Casimir inequalities for a spin-(1, ½, ½, 2) Heisenberg strip with four sites, one triangle and one heptagon per cell

Each cell n ∈ ℤ has spins aₙ, bₙ, cₙ and dₙ of lengths 1, ½, ½ and 2 (ħ = 1), and

H = Σₙ [aₙ·bₙ + aₙ·dₙ + bₙ·dₙ + bₙ·aₙ₊₁ + cₙ·bₙ₊₁ + dₙ·cₙ₊₁].

Bound the ground-state energy per cell, e, in exact rationals by adding angular momenta.

Bounds and percentage ranges are rounded outwards (lower ends down, upper ends up). The gap and percentages come from the printed bounds.

Averaged over n, let x = ⟨aₙ·bₙ⟩, y = ⟨aₙ·dₙ⟩, z = ⟨bₙ·dₙ⟩, u = ⟨bₙ·aₙ₊₁⟩, v = ⟨cₙ·bₙ₊₁⟩ and w = ⟨dₙ·cₙ₊₁⟩, so that e = x + y + z + u + v + w. A block here is two groups of spins, with one coupling inside each and one between them. The pairs in a group of total length A add up to [A(A + 1) − Σs(s + 1)]/2, and groups of lengths A ≥ B have a scalar product in [−B(A + 1), AB]. A block's lowest level is a linear inequality on the means, and a linear program combines these.

Single bonds give x ≥ −1, y ≥ −3, z ≥ −3/2, u ≥ −1, v ≥ −3/4 and w ≥ −3/2, so e ≥ −1 − 3 − 3/2 − 1 − 3/4 − 3/2 = −35/4 = −8.75.

Blocks of three spins:
- With a₁ + b₁ of length ½ or 3/2, d₁·(a₁ + b₁) + 2 a₁·b₁ is at least −3/2 − 2 = −7/2 or −9/2 + 1 = −7/2, so 2x + y + z ≥ −7/2 (the last optimum had −13/2).
- a₂·(b₁ + d₂) ≥ −1×(5/2 + 1), so y + u ≥ −7/2 (was −4).
- b₁·(d₁ + a₂) ≥ −½×(3 + 1), so z + u ≥ −2 (was −5/2).
- c₂·(d₁ + b₃) ≥ −½×(5/2 + 1), so v + w ≥ −7/4 (was −9/4).
Then e = (1/2)(2x + y + z) + (1/2)(y + u) + (1/2)(z + u) + (v + w) ≥ −7/4 − 7/4 − 1 − 7/4 = −25/4 = −6.25. An optimal point is x = 0, y = −5/2, z = −1, u = −1, v = −1/4, w = −3/2. Such blocks of four, five or six gain nothing in x, y, z, u, v and w alone.

All two-group blocks of up to six among seven consecutive spins (ordered a₁, b₁, c₁, d₁, a₂, …), with 24 unknowns, give e ≥ −6.1525 from 23 inequalities, a separate certificate that is not printed.

From above, take products of blocks in which two groups at full length are coupled to their least total spin. The projection theorem gives the moments, and a bond between blocks has their product. Periods of 1 and 2 cells were searched.
- Single spins, repeated every two cells: point a₁, b₁, c₂, d₂ up and c₁, d₁, a₂, b₂ down. Then x = 1/2, y = −2, z = −1, u = −1/2, v = 1/4 and w = −1, so e ≤ −15/4 = −3.75.
- Pairs, repeated every two cells: couple d₁ with a₁ to total spin 1, pointing up, so that ⟨a₁·d₁⟩ = −3, ⟨dᶻ₁⟩ = 3/2 and ⟨aᶻ₁⟩ = −1/2; likewise d₂ with a₂, pointing down; point c₁, b₂ up and b₁, c₂ down. Then x = 1/4, y = −3, z = −3/4, u = −1/4, v = 1/4 and w = −3/4, so e ≤ −17/4 = −4.25.
- Up to five spins, repeated every cell: couple a₁ + b₁ + c₂ (spin 2) with d₁ to a singlet, so that, for example, ⟨a₁·d₁⟩ = −3 and ⟨b₁·d₁⟩ = −3/2. Then x = 1/2, y = −3, z = −3/2, u = 0, v = 0 and w = −3/2, so e ≤ −11/2 = −5.5.

Numerically, locally translation-invariant density matrices on 8 spins certify e ≥ −6.029 (1 s for the best cluster tried), and a matrix-product state of bond dimension 32 certifies e ≤ −5.777 (5 s). The gap between the rational bounds −6.1525 (from all two-group blocks) and −11/2 is 0.653, about 11% of |e| ≈ 5.777. By the numerical bounds, the rational lower bound's own error is 18 to 58% of that gap.

The matrix-product state has x = 0.414, y = −2.879, z = −1.306, u = −0.425, v = −0.121 and w = −1.460 (uncertified). Its excess over −25/4, which includes its own error, is the sum of each inequality's slack times its multiplier:

inequality | slack | multiplier | product
2x + y + z ≥ −7/2 | 0.143 | 1/2 | 0.072
y + u ≥ −7/2 | 0.196 | 1/2 | 0.098
z + u ≥ −2 | 0.269 | 1/2 | 0.135
v + w ≥ −7/4 | 0.169 | 1 | 0.169

These products, from the rounded means, add up to 0.474.

With coupling J on the w bonds, e = x + y + z + u + v + Jw. Keep to coupled pairs. Other blocks then matter too:
- With b₁ + d₁ of length 3/2 or 5/2, 5 a₁·(b₁ + d₁) + 2 b₁·d₁ is at least −25/2 − 3 = −31/2 or −35/2 + 2 = −31/2, so 5x + 5y + 2z ≥ −31/2.
- b₂·(c₁ + a₃) ≥ −½×(3/2 + 1), so u + v ≥ −5/4.
- b₂·(c₁ + d₂ + a₃) ≥ −½×(7/2 + 1), so z + u + v ≥ −9/4.

J | optimal x, y, z, u, v, w | e ≥
0 to 1/2 | 1/5, −29/10, −1, −3/5, −13/20, −11/10 | −99/20 − (11/10)J
1/2 to 4 | 1/2, −3, −3/2, −1/2, −1/4, −3/2 | −19/4 − (3/2)J